Weighted clusters for the spin-1/2 Heisenberg model on the line graph of the ruby lattice, J = (1, 1, 1, 1)

Spins 1/2 sit on the infinite line graph of the ruby lattice (a site on each of its bonds, with two sites joined if those bonds meet). Its 2D cell has twelve sites (A1 to A6, B1 to B6), and B5(−1,0) is B5 shifted by (−1,0) cells. Each cell's 36 bonds form four symmetry classes:
class 1, J₁ = 1: A1–B1, A1–B2, A2–B5(−1,0), A2–B6, A3–B1, A3–B2, A4–B3, A4–B4(0,1), A5–B3(0,−1), A5–B4, A6–B5, A6–B6(1,0) (making squares)
class 2, J₂ = 1: A1–B3, A1–B6, A2–B1, A2–B3(−1,0), A3–B4, A3–B5, A4–B2, A4–B6(0,1), A5–B1, A5–B5(0,−1), A6–B2, A6–B4(1,0) (making dodecagons)
class 3, J₃ = 1: A1–A2, A1–A4, A2–A5(−1,1), A3–A5, A3–A6, A4–A6(−1,1) (making hexagons)
class 4, J₄ = 1: B1–B4, B1–B6, B2–B3, B2–B5, B3–B5, B4–B6 (making triangles)
H = Σ J Sᵢ·Sⱼ counts each bond once, with ħ = 1. Bound the ground-state energy per site, e.

Bounds are rounded outwards (lower ones down, upper ones up), and a tiny safety margin can shift even round values. Gaps and percentages come from the printed numbers.

Let c₁, c₂, c₃, c₄ be the means of ⟨S·S⟩ over each class. Then e = c₁ + c₂ + 0.5 c₃ + 0.5 c₄. Adding angular momenta shows c₁ + c₂ + c₄ ≥ −3/4 on a triangle (A5, B1, B4) and c₁ + c₂ + c₃ ≥ −3/4 on a triangle (A1, A2, B6). Multiplying by 0.5 and 0.5 and summing gives e ≥ −0.7500.

Any state bounds e from above. These repeat a unit along the given cell vectors, perhaps with commuting or disjoint gates on top, so that interval arithmetic can evaluate them on the infinite lattice.
optimized unit | repeated by | e ≤
twelve unentangled spins | (1,0) (0,1) | −0.25 + 10⁻⁶
twelve spins with 36 commuting gates exp(−iθSᶻSᶻ), one a bond, in local axes | (1,0) (0,1) | −0.4301
one 12-site cluster | (1,0) (0,1) | −0.4443
one 12-site cluster joined by two 4-site gates | (1,0) (0,1) | −0.4770

For Anderson's cluster bound, spread one cell's total couplings, 12 for c₁, 12 for c₂, 6 for c₃ and 6 for c₄, over the matching terms in a cluster, to make an operator W. Averaged over its symmetry copies, ⟨W⟩ = 12e in the ground state, so e ≥ λ/12 for its lowest eigenvalue λ. The weights can be tuned, and other terms added with weights that cancel over equivalent places, since neither changes that average. These are six of 49 clusters tried with tuned weights, each the best trade-off of bound and simplicity in its size range, except IV, picked as a weaker contrast:
I, B1 with two of its six neighbours and two further sites: B1, B4, B6, A4(0,−1), A6(−1,0)
II, B1 with its six neighbours and one further site: B1, A1, A3, B2, B4, B6, A2, A5
III, a class-1 bond with its eight neighbours and one further site: A1, B1, B6, A2, B4, A3, A5, B2, B3, A4, A5(0,1)
IV, a class-4 triangle with its six neighbours and three further sites: B1, B4, B6, A1, A2, A3, A5, A4(0,−1), A6(−1,0), B2, B3(0,−1), B5(−1,0)
V, A1 with its six neighbours and six further sites: A1, B1, B2, B3, B6, A2, A4, B4, B5, A5(0,1), A6(−1,0), A2(1,0), A4(0,−1)
VI, a class-1 square with its eight neighbours and four further sites: A1, B1, A3, B2, B3, B4, B5, B6, A2, A4, A5, A6, A2(1,0), A4(0,−1), A5(0,1), A6(−1,0)

The table has certified lower bounds on e, with the number of free weights in brackets. The gap is from a row's best bound to the best trial state's energy, relative to that energy's magnitude, 0.4770.
cluster | sites | bonds by class | equal weights | tuned weights | added pair terms | added four-site terms | gap | seconds
I | 5 | 2+2+1+3 | −0.8644 | −0.7501 (1) | none free | none free | 57% | <0.1
II | 8 | 6+4+2+3 | −0.7327 | −0.6047 (4) | −0.6047 (5) | −0.6046 (11) | 27% | 0.2
III | 11 | 8+6+3+4 | −0.7069 | −0.5611 (17) | −0.5600 (33) | not run | 17% | 1
IV | 12 | 12+6+3+3 | −0.7405 | −0.5830 (1) | none free | none free | 22% | 0.3
V | 13 | 8+8+4+6 | −0.6436 | −0.5552 (9) | −0.5536 (19) | not run | 16% | 2
VI | 16 | 12+12+6+6 | −0.5650 | −0.5360 (6) | −0.5327 (12) | not run | 12% | 19
On VI, tuned weights close 33% of the gap from −0.5650 and added pair terms 3.8%. The 11 sites of III beat the 12 of IV by 0.023.

Number the sites of VI from 1 to 16. Each row's terms share its weight evenly.
for | terms | equal weight | mean in a ground state of that W | tuned weight
c₁ | 1–2, 1–4, 2–3, 3–4 | 4 | −0.465 | 6.46
c₁ | 5–10, 6–11, 7–12, 8–9 | 4 | −0.623 | 3.34
c₁ | 5–15, 6–14, 7–13, 8–16 | 4 | 0.000 | 2.2
c₂ | 1–5, 1–8, 3–6, 3–7 | 4 | 0.008 | 6.26
c₂ | 2–9, 2–11, 4–10, 4–12 | 4 | −0.003 | 3.58
c₂ | 5–13, 6–16, 7–15, 8–14 | 4 | 0.000 | 2.16
c₃ | 1–9, 1–10, 3–11, 3–12 | 4 | −0.058 | 5.54
c₃ | 13–15, 14–16 | 2 | −0.750 | 0.46
c₄ | 2–6, 2–8, 4–5, 4–7 | 4 | −0.021 | 4.16
c₄ | 5–7, 6–8 | 2 | −0.313 | 1.84
Equal weights let c₁ be −0.623 on 5–10 but 0.000 on the equivalent 5–15. Tuning gives these two terms the weights 0.84 and 0.55, and both means become −0.248 in a mixture of the tuned W's lowest states. For total Sᶻ = 0, 1, 2, 3, 4, W's lowest levels are −6.4337, −6.4195, −6.4040, −5.9605, −5.4024, and no other sector goes below the least of them. With these rounded weights, interval Cholesky factorization proves W ≥ −6.4338, so e ≥ −0.5362. The table's −0.5360 comes from a separate certificate, with the weights tuned to seven decimals.

That optimum still tells apart operators that the lattice makes equivalent. Added terms equalize the set below, the best of up to four tried, using one of the six further free weights.
added terms | mean beforehand | weight
S·S on 1–13, 1–14, 3–15, 3–16 | 0.039 | 0.24
S·S on 9–11, 10–12 | −0.139 | −0.24
The ten earlier weights are now 6.58, 3.21, 2.21, 6.22, 3.54, 2.24, 5.39, 0.61, 4.23, 1.77. With this rounding, W ≥ −6.4032, so e ≥ −0.5336, a gain of 0.0026. The table's −0.5327 comes from a separate certificate, with all twelve free weights tuned to seven decimals.

The best lower bound is the table's entry for VI with added pair terms, whose certificate isn't printed. So −0.5327 ≤ e ≤ −0.4770, which is 0.2270 to 0.2827 below the unentangled state's −0.25. Diagonalizing 12 sites with periods (1,0) (0,1) gives an uncertified −0.5372, which the lower bound rules out for the infinite lattice.
uncertified mean | optimum of cluster VI | best trial state | difference × coefficient in e
c₁ | −0.2720 | −0.2073 | 0.0647
c₂ | −0.1547 | −0.1256 | 0.0291
c₃ | −0.1291 | −0.1411 | −0.0060
c₄ | −0.0828 | −0.1471 | −0.0322
The last column adds up to 0.0556, which differs from cluster VI's gap of 0.0557 owing to rounding.

Retuning cluster V, without added terms, at other values of J₂ gives these bounds, beside its uncertified means:
J₂ | e ≥ | c₁ | c₂ | c₃ | c₄
0.25 | −0.6088 | −0.42 | 0.14 | −0.25 | −0.19
0.5 | −0.5759 | −0.43 | 0.12 | −0.22 | −0.19
0.75 | −0.5526 | −0.41 | 0.06 | −0.19 | −0.18
1.25 | −0.6312 | −0.08 | −0.38 | −0.09 | −0.05
1.5 | −0.7337 | −0.03 | −0.43 | −0.08 | −0.04
2 | −0.9559 | −0.004 | −0.45 | −0.07 | −0.03
Used as a trial state at another J₂, the original ground state has energy e + (c₂)(J₂ − 1), which can't be below that row's bound. Since e ≤ −0.4770, J₂ = 2 gives c₂ ≥ (−0.9559 + 0.4770)/1 ≥ −0.479 and J₂ = 0.25 gives c₂ ≤ (−0.6088 + 0.4770)/(−0.75) ≤ 0.176.